Ising model on the hyperoctagon lattice, with J₁ and J₃

The infinite hyperoctagon lattice has sites (1,0,−1), (0,0,0), (−1,1,0), (0,−1,1), repeated with periods (2,2,2), (2,−2,2) and (−2,2,2), with metric R² = x² + y² + z². Each site has a spin σ = ±1, and H = Σ J σᵢσⱼ, counting each pair once, with couplings labelled by symmetry class.

class | R² | example | pairs per site
1 | 2 | (0,0,0) to (−1,1,0) | 3/2
3 | 10 | (0,0,0) to (3,1,0) | 3

Bound the ground-state energy per site, E₀, for (J₁, J₃) = (−1, 1) and (1, −1).

With spatial averages C = ⟨σᵢσⱼ⟩, the energy per site is E = (3/2)J₁C₁ + 3J₃C₃. An inequality that holds in every state of a small cluster can be averaged over all the cluster's symmetry images. That makes it a linear constraint on these moments in any configuration, periodic or not. Below, a, b, c, … are the values on a cluster's sites, in order, and brackets give the classes of their pairs. Each step adds a constraint that the last optimum violates, and minimizes E again. The steps were picked from a wider search, with the final certificate known.

For (−1, 1), E = −(3/2)C₁ + 3C₃. Term by term, E ≥ −9/2 at the moments (C₁, C₃) = (1, −1).
On the tetrahedron a (3,2,1), b (3,1,0), c (0,0,0), d (0,3,1) [ab in class 1; bc, cd, da in 3], one of a = b, b ≠ c, c ≠ d, d ≠ a must fail. Their failure rates obey (1 − C₁)/2 + 3(1 + C₃)/2 ≥ 1, or L₁ = 2 − C₁ + 3C₃ ≥ 0. It was −2 at the last optimum; now linear programming gives E ≥ −5/2 at (1, −1/3).
On the tetrahedron a (2,1,−1), b (1,0,−1), c (0,0,0), d (−1,1,0) [ab, bc, cd in 1; da in 3], one of a = b, b = c, c = d, d ≠ a must fail. Their failure rates obey 3(1 − C₁)/2 + (1 + C₃)/2 ≥ 1, or L₂ = 2 − 3C₁ + C₃ ≥ 0. It was −4/3; now E ≥ −9/4 at (1/2, −1/2).
The certificate is E + 9/4 = (15/16)L₁ + (3/16)L₂, in which no term is negative. From above, a search of periodic cells suggests σ = −1 only where x − y − z ≡ 0, 2 mod 8 (16-site cell). Per cell 6 of 24 and 36 of 48 pairs are antiparallel, which matches the optimum, so E₀ = −9/4.
Relative to the ordering energy (a uniformly random configuration’s energy minus this one’s), 9/4, the gap went 100%, 11%, 0, and dropping one constraint reopens it to 56% (L₁) or 11% (L₂). For general couplings the multipliers are (3J₁ + 18J₃)/16 on L₁ and (−9J₁ − 6J₃)/16 on L₂. Varying J₃ alone, the proof holds for 1/6 ≤ J₃ ≤ 3/2. Below 1/6 the structure is beaten by σ = +1 everywhere, with moments (1, 1). Above 3/2 it is beaten by σ = −1 only where 2x + y ≡ 0, 1 mod 4 (8-site cell), with moments (−1, −1).

For (1, −1), E = (3/2)C₁ − 3C₃. With L₁ and L₂, E ≥ −9/2 at (−1, 1).
On the tetrahedron a (0,3,1), b (0,0,0), c (3,1,0), d (3,2,1) [cd in 1; ab, bc, da in 3], one of a = b, b = c, c ≠ d, d = a must fail. Their failure rates obey 3(1 − C₃)/2 + (1 + C₁)/2 ≥ 1, or L₃ = 2 + C₁ − 3C₃ ≥ 0. It was −2; now E ≥ −5/2 at (−1, 1/3).
On the tetrahedron a (2,1,−1), b (−1,1,0), c (0,0,0), d (1,0,−1) [bc, cd, da in 1; ab in 3], one of a = b, b ≠ c, c ≠ d, d ≠ a must fail. Their failure rates obey (1 − C₃)/2 + 3(1 + C₁)/2 ≥ 1, or L₄ = 2 + 3C₁ − C₃ ≥ 0. It was −4/3; now E ≥ −9/4 at (−1/2, 1/2).
The certificate is E + 9/4 = (15/16)L₃ + (3/16)L₄. Take σ = −1 only at (0,0,0), (3,1,0), (0,−1,1), (−1,2,1), (−2,2,2), (1,3,2), (1,0,3), (2,1,3), with periods (4,4,0), (4,0,4), (0,4,4) (16-site cell). Per cell 18 of 24 and 12 of 48 pairs are antiparallel, which matches the optimum, so E₀ = −9/4.
Relative to the ordering energy, 9/4, the gap went 100%, 11%, 0, and dropping one constraint reopens it to 56% (L₃) or 11% (L₄). The simpler choice of σ = +1 everywhere has moments (1, 1), so the certificate's nonzero term is L₄ = 4, and it lies (3/16)·4 = 3/4 above the lower bound.

The searches whose results were kept took under 0.01 s, with candidate clusters and inequalities already listed.